The 5gγ level of LiHe⁴⁺ at R = 15 bohr

An electron in ℝ³ has H = −½Δ − 3/r_A − 2/r_B in atomic units, with A and B fixed 15 apart. In ξ = (r_A+r_B)/15 and η = (r_B−r_A)/15, 5gγ has axial angular momentum m = 4, no node in ξ and no node in η. We enclose the 5gγ eigenvalue E.

Bounds are rounded outwards (lower ones down, upper ones up). Gaps and percentages come from the printed numbers, unless stated otherwise.

At R = 0 the level is the 5g state of charge 5, at −1/2. At large R, 5gγ becomes A's n = 5 parabolic state with n₁ = 0, n₂ = 0, at −9/50.

With E = −(2/225)p², 2r_Ar_B(H−E) splits into
X = −∂(ξ²−1)∂ + 16/(ξ²−1) + p²(ξ²−1) − 75ξ on ξ > 1 and Y = −∂(1−η²)∂ + 16/(1−η²) + p²(1−η²) − 15η on |η| < 1.
Let α be X's lowest eigenvalue, and β Y's lowest. Both grow with p, and they cancel at the p of 5gγ. So any p and λ with α ≥ λ ≥ −β prove E ≥ −(2/225)p², and the reverse inequalities prove the reverse.

For a lower bound take p = 5.9 and λ = −45, and put ν = 75/2p = 375/59 and x = 11.8(ξ−1). Expand in Laguerre functions, f = x² e^(−x/2) Σ cₖLₖ⁽⁴⁾(x), whose squared norms go as the binomials C(k+4,4). X is the diagonal 23.6(k+5/2) − ν(ν−1) − 75, plus D†D with D = x d/dx + x/2 − 316/59, minus 94.4/(x+23.6). D†D is a sum of squares that link neighbouring k. The last term is −4 plus more squares, since f²x/(x+23.6) is the minimum of (f−d)² + xd²/23.6 over a second series d with coefficients dₖ. Dropping the squares that reach k ≥ 2 can only lower X + 45. It leaves a diagonal tail ≥ 38.1 and this form, exact in the proof and rounded here:
−9.042c₀² + 72.79c₁² + (3.356c₀ + 5c₁)² + 4(c₀ − d₀)² + 20(c₁ − d₁)² + 0.8475(d₀ − d₁)².
Gaussian elimination, here and below on the exact form, gives the pivots 4.85 (d₀), 2.92 (c₀), 20.5 (d₁), 8.92 (c₁). Each negative one counts an eigenvalue under λ, and with no negative pivot, α ≥ −45.

On series Σ (2l+1)uₗPₗ⁽⁴⁾(η) of associated Legendre functions, Y − 45 has the form Σ C(l+4,8)[(2l+1)(l²+l−60)uₗ² + 15(l+5)(uₗ−uₗ₊₁)² + 34.81(l+5)(l+6)(uₗ−uₗ₊₂)²/(2l+3)]. Dropping the squares that reach l ≥ 10 leaves a tail ≥ 50 and this symmetric 6×6 band matrix:
l | diagonal | to l+1 | to l+2 | pivot
4 | 59.81 | −135 | −284.8 | 59.8
5 | 1166 | −1350 | −2651 | 861
6 | 12315 | −7425 | −13785 | 6347
7 | 82582 | −29700 | −52706 | 45453
8 | 240990 | −96525 | – | 134075
9 | 882821 | – | – | 618365
With no negative pivot, β ≥ 45 and E ≥ −(2/225)(5.9)² ≥ −0.3095.

For an upper bound keep every square, but set the coefficients with k ≥ 2 or l ≥ 10 to zero, which can only raise α and β. At p = 5.82, λ = −45.5 and ν = 625/97, X + 45.5 gives
−10.37c₀² + 64.54c₁² + (3.443c₀ + 5c₁)² + 5(2.443c₁)² + 4(c₀ − d₀)² + 20(c₁ − d₁)² + 0.8591(d₀ − d₁)² + 5.155d₁²,
which is about −1.7 at (d₀, c₀, d₁, c₁) = (10, 13, −1, −2), so α < −45.5. Y − 45.5 gives Σ C(l+4,8)[(2l+1)(l²+l−60.5)uₗ² + 15(l+5)(uₗ−uₗ₊₁)² + 33.8724(l+5)(l+6)(uₗ−uₗ₊₂)²/(2l+3)], which is about −179234 at (u₄, u₅, u₆, u₇, u₈, u₉) = (200, 51, 14, 3, 1, 0). So β < 45.5 and E < −0.3010.

Keeping N Laguerre and L Legendre terms, and tuning p, gives these bounds on E. The spreads are the distances between the two bounds on α, and on β, at the true p.
N | L | α spread | β spread | lower | upper | gap/(−E) | time
0 | 0 | – | – | −0.688 | none | – | 5 ms
2 | 2 | 0.7 | 35 | −0.569 | −0.291 | 92% | 9 ms
2 | 4 | 0.7 | 12 | −0.380 | −0.301 | 26% | 8 ms
2 | 6 | 0.7 | 0.3 | −0.3064 | −0.3027 | 1.2% | 9 ms
3 | 8 | 0.005 | 0.002 | −0.303250 | −0.303220 | 0.0099% | 7 ms
4 | 10 | 3×10⁻⁶ | 9×10⁻⁶ | −0.303225430 | −0.303225383 | 1.6×10⁻⁵% | 8 ms
5 | 12 | 2×10⁻⁹ | 2×10⁻⁸ | −0.303225387214 | −0.303225387119 | 3.1×10⁻⁸% | 8 ms
The first row, with no squares, solves 10p + 37.5/p − 1406.25/p² = 74. With long cuts but one whole group of squares omitted, the bound is −0.520 without p²(1−η²) (71% too low), −0.345 without 15(1−η) (14% too low), −0.337 without D†D (11% too low) and −0.3067 without the differences of the dₖ (1.1% too low).

Uncertified, the eigenfunctions of X and Y for 5gγ have ⟨ξ⟩ = 1.561, ⟨ξ²⟩ = 2.495, ⟨η⟩ = 0.471 and ⟨η²⟩ = 0.281. So ⟨1/r_A⟩ = (2/15)(1.561 + 0.471)/(2.495 − 0.281) = 0.122, ⟨1/r_B⟩ = (2/15)(1.561 − 0.471)/(2.495 − 0.281) = 0.0656. Their unrounded values give ⟨−½Δ⟩ = 0.195 and, by the virial theorem, dE/dR = 0.0072.

Changing the number of η nodes from 0, cuts that reach a gap of 0.01% before rounding give:
level | ξ, η nodes | p | N | L | E
5gγ | 0, 0 | 5.8 | 3 | 8 | [−0.30325, −0.30322]
6hγ | 0, 1 | 5.4 | 4 | 8 | [−0.26299, −0.26297]
7iγ | 0, 2 | 5.1 | 4 | 9 | [−0.22999, −0.22998]
8kγ | 0, 3 | 4.7 | 5 | 9 | [−0.19273, −0.19271]
9lγ | 0, 4 | 4.2 | 5 | 10 | [−0.15794, −0.15793]